Band bottom of a square array of antidots with plane group p4

A particle in the infinite continuum has H = −∇²/(4π²) + V. The cell is spanned by perpendicular vectors of length 1. With centres in fractional coordinates, V = 10 in discs of radius 0.12 centred at (0, 1/2) and (1/2, 0); V = 10 in discs of radius 0.08 centred at (0.3, 0.35), (0.35, 0.7), (0.65, 0.3) and (0.7, 0.65); and V = 0 elsewhere. Bound its least energy E₀.

Bounds are rounded outwards (lower ones down, upper ones up), and each term in a sum's upper bound is rounded up. Percentage widths come from the printed numbers.

The discs fill f = 2×π×0.12² ≈ 0.09048 and 4×π×0.08² ≈ 0.08042 of the cell. So ⟨V⟩ ≈ 1.709, its variance is σ² ≈ 14.17, and 0 ≤ E₀ ≤ 1.71. Wave vectors are listed in the reciprocal basis, so exp(2πi G·r) is periodic for integers G = (h, j), and |G|² = h² + j². The ground state is periodic, and every wave but the constant has kinetic energy t = |G|² ≥ 1. Temple's bound fails, since 1 doesn't exceed ⟨V⟩. Capping all those t at 1 lowers H to 1 + V minus the projector on the constant. So E is a lower bound if 1 + V − E is positive, with harmonic mean at least 1. At E = 0.15 that mean is 1/(0.09048/10.85 + 0.08042/10.85 + 0.8291/0.85) ≈ 1.009.

The Fourier coefficients are V(G) = Σ V f F S, where F = 2J₁(x)/x at x = 2π|G| × radius, and S is the mean of exp(−2πi G·r) over the centres. Let w sum |V(G)|² over a set of equivalent G, so that by Parseval the w total σ². Off the constant, H ≥ t, so by the Schur complement any E below 1 with Σ w/(t − E) ≤ ⟨V⟩ − E is a lower bound. Try E = −0.48, with F and w calculated from unrounded values:

G | count | t | x | F | S | w | w/(t + 0.48) ≤
(1, 0) | 4 | 1 | 0.75, 0.50 | 0.931, 0.969 | 0, −0.448 | 0.488 | 0.330
(1, 1) | 4 | 2 | 1.07, 0.71 | 0.864, 0.938 | −1, 0.182 | 1.665 | 0.672
(2, 0) | 4 | 4 | 1.51, 1.01 | 0.741, 0.879 | 1, −0.559 | 0.304 | 0.068
(2, 1) | 4 | 5 | 1.69, 1.12 | 0.684, 0.850 | 0, 0.071 | 0.00943 | 0.002
(1, 2) | 4 | 5 | 1.69, 1.12 | 0.684, 0.850 | 0, 0.5 | 0.468 | 0.086
(2, 2) | 4 | 8 | 2.13, 1.42 | 0.530, 0.768 | 1, 0.25 | 1.605 | 0.190
(3, 0) | 4 | 9 | 2.26, 1.51 | 0.483, 0.741 | 0, 0.880 | 1.102 | 0.117
(3, 1) | 4 | 10 | 2.38, 1.59 | 0.439, 0.716 | −1, 0 | 0.631 | 0.061
(1, 3) | 4 | 10 | 2.38, 1.59 | 0.439, 0.716 | −1, −0.769 | 2.824 | 0.270

The remaining 5.074, or 36% of σ², has t ≥ 13 and adds at most 0.377. The total, 2.173, is under ⟨V⟩ − E ≥ 2.189, so E₀ ≥ −0.48, which is worse than 0.15, and even than min V.

Now keep all waves below t = Λ, and write [g] for a function's matrix in them. Schur's bound subtracts ([V²] − [V]²)/(Λ − E) from [V]. Capping the kinetic energy at Λ replaces [V] by [1/(Λ + V − E)]⁻¹ − Λ + E, since a positive g is at least [1/g]⁻¹. Either way, E is a lower bound if t plus that matrix has no eigenvalue below E.

waves | Λ | Ritz (upper) | Schur | capped | width/(⟨V⟩ − E₀) | time
1 | 1 | 1.71 | −2.43 | 0.15 | 140% | 5 ms
9 | 4 | 0.68 | −0.91 | 0.42 | 23% | 5 ms
21 | 8 | 0.67 | 0.16 | 0.52 | 13% | 8 ms
69 | 25 | 0.602 | 0.573 | 0.579 | 2.1% | 16 ms
193 | 64 | 0.5951 | 0.5887 | 0.5893 | 0.52% | 77 ms
593 | 193 | 0.5936 | 0.5923 | 0.5924 | 0.11% | 0.8 s

So 0.5924 ≤ E₀ ≤ 0.5936. From 69 waves on, the width falls about as Λ^−1.4. The Ritz state has kinetic energy 0.44, and 0.74% and 0.83% of its weight in the two sets of discs, which fill 9.0% and 8.0%.

Second-order perturbation theory has Σw/t ≈ 0.488 + 0.833 + 0.076 + 0.002 + 0.094 + 0.201 + 0.122 + 0.063 + 0.282, plus at most 0.391. Its energy, in [−0.85, −0.45], is provably too low.

At other strengths:

V scaled by | ⟨V⟩ | capped, one wave | E₀ from 193 waves
−1 | −1.71 | −9.19 | [−5.316, −5.263]
0.25 | 0.43 | 0.12 | [0.307, 0.309]
1 | 1.71 | 0.15 | [0.5893, 0.5951]
4 | 6.84 | 0.16 | [0.726, 0.743]